Lower bounds from smaller clusters, for charges (−1, −2, +1, +2) of masses (2, 2, 1.5, 1)

Four point charges move in continuous three-dimensional space, with H = Σ pᵢ²/2mᵢ + Σᵢ<ⱼ qᵢqⱼ/rᵢⱼ and ħ = 1. Particles 1 to 4 have charges −1, −2, +1, +2 and masses 2, 2, 1.5, 1. E is the bottom of the spectrum, at zero total momentum. Labels such as 13 name groups of particles. Bound E by splitting H.

Bounds are rounded outwards (lower ones down, upper ones up), with each ν in the sums over pairs rounded down. Gaps, and percentages of them, come from the printed numbers.

If H is split into pieces, E is at least the sum of their ground energies. An attraction −g/r with kinetic energy νk²/2, where the momentum k is conjugate to the separation, has the ground energy −g²/(2ν). An isolated pair has ν = 1/mᵢ + 1/mⱼ:
attracting pairs | g | ν | energy alone
13 | 1 | 7/6 | −3/7
14 | 2 | 1.5 | −4/3
23 | 2 | 7/6 | −12/7
24 | 4 | 1.5 | −16/3

Drop the repulsions (12, 34) and divide each particle's kinetic energy equally among its attractions. Rounded down, the pairs get ν₁₃ = ν₂₃ = 7/12; ν₁₄ = ν₂₄ = 0.75, so E ≥ −½[1/(7/12) + 4/0.75 + 4/(7/12) + 16/0.75] ≥ −17.620. Better, particle 1 gives 0.22 to 13 and 0.78 to 14; 2 gives 0.23 to 23 and 0.77 to 24; 3 gives 0.28 to 13 and 0.72 to 23; 4 gives 0.2 to 14 and 0.8 to 24. Then ν₁₃ = 0.2966; ν₁₄ = 0.59; ν₂₃ = 0.595; ν₂₄ = 1.185, and E ≥ −½[1/0.2966 + 4/0.59 + 4/0.595 + 16/1.185] ≥ −15.189.

At zero total momentum p₁ can be eliminated, and any combination Σcₙpₙ with cⱼ − cᵢ = 1 (and c₁ = 0) is conjugate to the separation of i and j. A semidefinite program picks
k₁₃ = 0.516p₂ + p₃ + 0.446p₄, ν₁₃ = 0.512
k₁₄ = 0.702p₂ + 0.528p₃ + p₄, ν₁₄ = 0.941
k₂₃ = −0.368p₂ + 0.632p₃ − 0.192p₄, ν₂₃ = 0.896
k₂₄ = −0.448p₂ − 0.153p₃ + 0.552p₄, ν₂₄ = 1.384
To three decimals, Σνk² is 0.999p₂² + 1.165p₃² + 1.498p₄² + 0.999p₂·p₃ + 0.999p₂·p₄ + 0.999p₃·p₄, and twice the kinetic energy is p₂² + 1.167p₃² + 1.5p₄² + p₂·p₃ + p₂·p₄ + p₃·p₄. Unrounded, the latter minus the former is positive semidefinite. So E ≥ −½[1/0.512 + 4/0.941 + 4/0.896 + 16/1.384] ≥ −11.115.

A triple can also keep part of a repulsion. Each takes a positive part of the kinetic form, which fixes its three ν (rounded here, with their shares of the isolated values; the rest of each is spent in triples that lack that pair). Its energy is at least inf (hφ)/φ for its Hamiltonian h and any φ > 0 (Barta). Here log φ is a polynomial of 255 terms in compactified distances, and Bernstein expansions verify the infimum. With optimized shares:
134: potential −0.6/r₁₃ − 0.12/r₁₄ + 0.14/r₃₄, with ν₁₃ = 0.6336 (54%), ν₁₄ = 0.1780 (12%), ν₃₄ = 0.1400 (8.4%). Its pair 13 alone would have −0.2841, and the triple is above −0.2881.
234: potential −1.92/r₂₃ − 1.8/r₂₄ + 1.86/r₃₄, with ν₂₃ = 0.8937 (77%), ν₂₄ = 0.6616 (44%), ν₃₄ = 0.5251 (32%). Its pair 24 alone would have −2.449, and the triple is above −2.4915.
123: potential −0.4/r₁₃ − 0.08/r₂₃ + 0.1/r₁₂, with ν₁₃ = 0.4220 (36%), ν₂₃ = 0.1005 (8.6%), ν₁₂ = 0.1106 (11%). Its pair 13 alone would have −0.1896, and the triple is above −0.1936.
124: potential −1.88/r₁₄ − 2.2/r₂₄ + 1.9/r₁₂, with ν₁₄ = 1.0004 (67%), ν₂₄ = 0.8378 (56%), ν₁₂ = 0.1538 (15%). Its pair 24 alone would have −2.889, and the triple is above −2.9062.
So E ≥ −0.2881 − 2.4915 − 0.1936 − 2.9062 ≥ −5.880.

From above, the separately calculated fragments 13 + 24 give E ≤ −5.761, which 200 correlated Gaussians don't improve. Relative to that energy:
pieces | E ≥ | gap | seconds
pairs, equal shares | −17.620 | 206% | –
pairs, tuned shares | −15.189 | 164% | –
pairs, mixed momenta | −11.115 | 93% | 0.03
triples | −5.880 | 2.1% | 84
Thus −5.880 ≤ E ≤ −5.761, from the row for triples. Triples close 98% of the gap that pairs leave.

The rest is uncertified. The triples' own trial energies add up to −5.845, so up to about 29% of their gap comes from bounding them, and the rest from the splitting. With the repulsions dropped, the best triples would give about −10.8. The last column is the loss, relative to |E|, of the best splitting without that triple and its copies.
triple | loss without it
134 | under 0.5%
234 | 28%
123 | under 0.5%
124 | 31%